Excited levels of a Coulomb-plus-logarithmic potential for bottom–charm mesons, bounded by tangent power laws

In the continuum in three dimensions, H = −0.4∇² + V(r), in GeV and GeV⁻¹, for a reduced mass of 1.25, with V(r) = −0.3/r + 0.6 ln r. A level (n,ℓ) has n radial nodes and angular momentum ℓ. Bound (0,5), (1,4), (3,1), (2,3), (4,0), (0,8), (6,0), (0,12) and (8,1), with errors relative to each level's kinetic energy.

Bounds are rounded outwards (lower ones down, upper ones up). Errors and gaps come from the printed numbers.

Here V′ = 0.3/r² + 0.6/r is positive, and V″ = −0.6(1 + r)/r³. If V is a convex function of h(r), each tangent c + a h lies below V and bounds every level from below, by min–max. Concavity gives upper bounds. Any contact radius t is valid. The tables round the best t, and give the tangent's a and c, the level in the potential a h, and the bound that results. Errors are measured from the middle of the node count's intervals, in the last table.

For h = −1/r, rV″ + 2V′ = 0.6/r is positive, so V is convex in h. Then a = 0.3 + 0.6t and c = 0.6(1 + ln(t)). The Coulomb levels give E ≥ c − 0.625a²/N², with N = n + ℓ + 1. This is best where t³V′ = 0.3t + 0.6t² equals 0.8N².
level | N | t | a | c | level of a h | lower | error
(0,5) | 6 | 6.7 | 4.320 | 1.7413 | −0.3240 | 1.417 | 6.5%
(1,4) | 6 | 6.7 | 4.320 | 1.7413 | −0.3240 | 1.417 | 19%
(3,1) | 5 | 5.5 | 3.600 | 1.6228 | −0.3240 | 1.298 | 53%
(2,3) | 6 | 6.7 | 4.320 | 1.7413 | −0.3240 | 1.417 | 32%
(4,0) | 5 | 5.5 | 3.600 | 1.6228 | −0.3240 | 1.298 | 68%
(0,8) | 9 | 10.1 | 6.360 | 1.9875 | −0.3121 | 1.675 | 4.5%
(6,0) | 7 | 7.8 | 4.980 | 1.8325 | −0.3163 | 1.516 | 71%
(0,12) | 13 | 14.8 | 9.1800 | 2.21678 | −0.31166 | 1.9051 | 3.1%
(8,1) | 10 | 11.3 | 7.080 | 2.0549 | −0.3133 | 1.741 | 67%

For h = r², rV″ − V′ = −0.9/r² − 1.2/r is negative, so V is concave in h. Then a = 0.15(1 + 2t)/t³ and c = 0.15(−3/t − 2 + 4 ln(t)). The oscillator gives E ≤ c + M√(0.4a), with M = 4n + 2ℓ + 3. This is best where t³V′ = 0.3t + 0.6t² equals 0.2M².
level | M | t | a | c | level of a h | upper | error
(0,5) | 13 | 7.3 | 0.006015 | 0.8311 | 0.6377 | 1.469 | 9.6%
(1,4) | 15 | 8.4 | 0.004505 | 0.9234 | 0.6367 | 1.561 | 25%
(3,1) | 17 | 9.6 | 0.003425 | 1.0102 | 0.6292 | 1.640 | 51%
(2,3) | 17 | 9.6 | 0.003425 | 1.0102 | 0.6292 | 1.640 | 37%
(4,0) | 19 | 10.7 | 0.0027428 | 1.0801 | 0.6293 | 1.710 | 58%
(0,8) | 19 | 10.7 | 0.0027428 | 1.0801 | 0.6293 | 1.710 | 6.6%
(6,0) | 27 | 15.3 | 0.0013234 | 1.3073 | 0.6212 | 1.929 | 57%
(0,12) | 27 | 15.3 | 0.0013234 | 1.3073 | 0.6212 | 1.929 | 4.6%
(8,1) | 37 | 21 | 0.0006965 | 1.5053 | 0.6176 | 2.123 | 54%

For h = ln r, rV″ + V′ = −0.3/r² is negative, so V is concave in h. Then a = 0.3/t + 0.6 and c = −0.3(1 + ln(t))/t. By scaling, E ≤ c + a[ε − ½ ln(2.5a)], where ε is a node-count bound for −∇² + ln r.
level | ε | t | a | c | level of a h | upper | error
(0,5) | 2.6727 | 6.9 | 0.6434783 | −0.127457 | 1.566862 | 1.4395 | 0.45%
(1,4) | 2.7416 | 7.4 | 0.640541 | −0.12168 | 1.60531 | 1.4837 | 1.2%
(3,1) | 2.7456 | 7.5 | 0.64000 | −0.1206 | 1.6068 | 1.487 | 4.4%
(2,3) | 2.8105 | 8 | 0.637500 | −0.11548 | 1.64313 | 1.5277 | 2.0%
(4,0) | 2.83 | 8.1 | 0.63704 | −0.1145 | 1.6546 | 1.541 | 6.3%
(0,8) | 3.0668 | 10.4 | 0.62884615 | −0.096398 | 1.786293 | 1.68990 | 0.20%
(6,0) | 3.1792 | 11.7 | 0.62564 | −0.0887 | 1.8491 | 1.761 | 4.9%
(0,12) | 3.4275 | 15 | 0.6200000 | −0.074161 | 1.989191 | 1.91503 | 0.11%
(8,1) | 3.5024 | 16.2 | 0.6185185 | −0.07009 | 2.03150 | 1.9615 | 2.8%

A validated node count gives the true levels. They are shown with the gap between the best bounds above, the uncertified kinetic energy and mean radius, and the local power 1 + rV″/V′ there:
level | E between | envelope gap | ⟨T⟩ | ⟨r⟩ | power
(0,5) | 1.43805 and 1.43806 | 7.0% | 0.322 | 7.12 | −0.07
(1,4) | 1.47972 and 1.47973 | 21% | 0.322 | 7.97 | −0.06
(3,1) | 1.4727 and 1.4728 | 58% | 0.327 | 8.49 | −0.06
(2,3) | 1.52121 and 1.52122 | 34% | 0.322 | 8.83 | −0.05
(4,0) | 1.52029 and 1.52030 | 74% | 0.329 | 9.29 | −0.05
(0,8) | 1.689265 and 1.689266 | 4.7% | 0.315 | 10.6 | −0.05
(6,0) | 1.7451 and 1.7452 | 76% | 0.321 | 13.3 | −0.04
(0,12) | 1.914698 and 1.914699 | 3.2% | 0.310 | 15.2 | −0.03
(8,1) | 1.95258 and 1.95259 | 70% | 0.314 | 18.6 | −0.03

Of the eight steps between these levels in order of energy, the envelopes prove (2,3) < (0,8) and (6,0) < (0,12). Convexity in −1/r itself (Baumgartner–Grosse–Martin) puts (1,4) above (0,5), (2,3) above (1,4) and (4,0) above (3,1), in fact by 0.042, 0.041 and 0.048. Concavity in r² puts (3,1) below (2,3), in fact by 0.048.